Temple's inequality by Wick ordering in two dimensions

(a) A particle in two dimensions has H = −∇² + V with V = x⁴/2 + x²y²/2 + 2y⁴ + x² + y² (ħ²/2m = 1). E₀ is its lowest energy. Enclose E₀ from the mean and variance of H in a Gaussian.
(b) As in (a), with V = x⁴/2 + x²y² + 2y⁴ + x² + y².
(c) As in (a), with V = x⁴/2 + 2x²y² + 2y⁴ + x² + y².

Bounds are rounded outwards (lower ones down, upper ones up), and energy variances are rounded up. Gaps and percentages come from the rounded numbers as printed.

(a) The ground state is unchanged by every reversal of coordinates that keeps V; let E₁ be the next such level. With V₀ = 9x²/4 + 9y²/4,
  V − V₀ = (1/2)(x² + y²/2 − 5/4)² + (15/8)(y² − 1/6)² − 5/6
V₀'s first such excited state is the one that grows as x² times its Gaussian, at 3/2 + 3/2 + 3 + 3 = 9, so E₁ ≥ 9 − 5/6 = 49/6 = ρ. If E₁ ≥ ρ, then (H − E₀)(H − ρ) ≥ 0, so a state of mean energy η < ρ and variance σ² gives Temple's bounds η − σ²/(ρ − η) ≤ E₀ ≤ η.

If a Gaussian φ² gives x the variance α, the Wick powers :x²: = x² − α, :x³: = x³ − 3αx and :x⁴: = x⁴ − 6αx² + 3α² are orthogonal, with ⟨(:xⁿ:)²⟩ = n!αⁿ. Mixed powers are their products. In them, the constant term of Hφ/φ is η and the rest gives σ².

Take φ = e^(−x² − y²), with variances (1/4, 1/4). Then
  Hφ/φ = x⁴/2 + x²y²/2 + 2y⁴ − 3x² − 3y² + 4
    = (1/2):x⁴: + (1/2):x²y²: + 2:y⁴: − (17/8):x²: + (1/8):y²: + 3
  σ² = (1/2)²(3/32) + (1/2)²(1/64) + 2²(3/32) + (17/8)²(1/8) + (1/8)²(1/8) ≤ 0.969
with 58% of that from :x²:. So η = 3 and E₀ ≥ 3 − 0.969/(49/6 − 3) = 43593/15500 > 2.812.

Take φ = e^(−3x²/4 − y²), with variances (1/3, 1/4). Then
  Hφ/φ = x⁴/2 + x²y²/2 + 2y⁴ − 5x²/4 − 3y² + 7/2
    = (1/2):x⁴: + (1/2):x²y²: + 2:y⁴: − (1/8):x²: + (1/6):y²: + 35/12
  σ² = (1/2)²(8/27) + (1/2)²(1/36) + 2²(3/32) + (1/8)²(2/9) + (1/6)²(1/8) ≤ 0.463
with 81% of that from :y⁴:. So η = 35/12 and E₀ ≥ 35/12 − 0.463/(49/6 − 35/12) = 29699/10500 > 2.828.

So 2.828 ≤ E₀ ≤ 2.917, a gap of 3.1% of the zero-point energy. Numerically (uncertified) E₀ ≈ 2.8936. On the same scale the lower bounds 2.812 and 2.828 miss it by 2.8% and 2.3%, and the upper bounds 3.000 and 2.917 by 3.7% and 0.81%.

(b) With V₀ = 9x²/4 + 9y²/4,
  V − V₀ = (1/2)(x² + y² − 5/4)² + 3y⁴/2 − 25/32
V₀'s first such excited state is the one that grows as x² times its Gaussian, at 3/2 + 3/2 + 3 + 3 = 9, so E₁ ≥ 9 − 25/32 > 41/5 = ρ.

Take φ = e^(−x² − y²), with variances (1/4, 1/4). Then
  Hφ/φ = x⁴/2 + x²y² + 2y⁴ − 3x² − 3y² + 4
    = (1/2):x⁴: + :x²y²: + 2:y⁴: − 2:x²: + (1/4):y²: + 97/32
  σ² = (1/2)²(3/32) + (1/64) + 2²(3/32) + 2²(1/8) + (1/4)²(1/8) ≤ 0.922
with 54% of that from :x²:. So η = 97/32 and E₀ ≥ 97/32 − 0.922/(41/5 − 97/32) > 2.852.

Take φ = e^(−3x²/4 − 9y²/8), with variances (1/3, 2/9). Then
  Hφ/φ = x⁴/2 + x²y² + 2y⁴ − 5x²/4 − 65y²/16 + 15/4
    = (1/2):x⁴: + :x²y²: + 2:y⁴: − (1/36):x²: − (17/16):y²: + 641/216
  σ² = (1/2)²(8/27) + (16/729) + 2²(128/2187) + (1/36)²(2/9) + (17/16)²(8/81) ≤ 0.442
with 53% of that from :y⁴:. So η = 641/216 and E₀ ≥ 641/216 − 0.442/(41/5 − 641/216) > 2.883.

So 2.883 ≤ E₀ ≤ 2.968, a gap of 2.9% of the zero-point energy. Numerically (uncertified) E₀ ≈ 2.9354. On the same scale the lower bounds 2.852 and 2.883 miss it by 2.8% and 1.8%, and the upper bounds 3.032 and 2.968 by 3.3% and 1.1%.

(c) With V₀ = 9x²/4 + 4y²,
  V − V₀ = (1/2)(x² + y² − 5/4)² + (3/2)(y² − 7/12)² + x²y² − 31/24
V₀'s first such excited state is the one that grows as x² times its Gaussian, at 3/2 + 2 + 3 + 3 = 19/2, so E₁ ≥ 19/2 − 31/24 > 41/5 = ρ.

Take φ = e^(−x² − y²), with variances (1/4, 1/4). Then
  Hφ/φ = x⁴/2 + 2x²y² + 2y⁴ − 3x² − 3y² + 4
    = (1/2):x⁴: + 2:x²y²: + 2:y⁴: − (7/4):x²: + (1/2):y²: + 99/32
  σ² = (1/2)²(3/32) + 2²(1/64) + 2²(3/32) + (7/4)²(1/8) + (1/2)²(1/8) ≤ 0.875
with 44% of that from :x²:. So η = 99/32 and E₀ ≥ 99/32 − 0.875/(41/5 − 99/32) = 76403/26144 > 2.922.

Take φ = e^(−3x²/4 − 9y²/8), with variances (1/3, 2/9). Then
  Hφ/φ = x⁴/2 + 2x²y² + 2y⁴ − 5x²/4 − 65y²/16 + 15/4
    = (1/2):x⁴: + 2:x²y²: + 2:y⁴: + (7/36):x²: − (35/48):y²: + 73/24
  σ² = (1/2)²(8/27) + 2²(16/729) + 2²(128/2187) + (7/36)²(2/9) + (35/48)²(8/81) ≤ 0.457
with 51% of that from :y⁴:. So η = 73/24 and E₀ ≥ 73/24 − 0.457/(41/5 − 73/24) > 2.953.

So 2.953 ≤ E₀ ≤ 3.042, a gap of 3.0% of the zero-point energy. Numerically (uncertified) E₀ ≈ 3.0130. On the same scale the lower bounds 2.922 and 2.953 miss it by 3.0% and 2.0%, and the upper bounds 3.094 and 3.042 by 2.7% and 0.96%.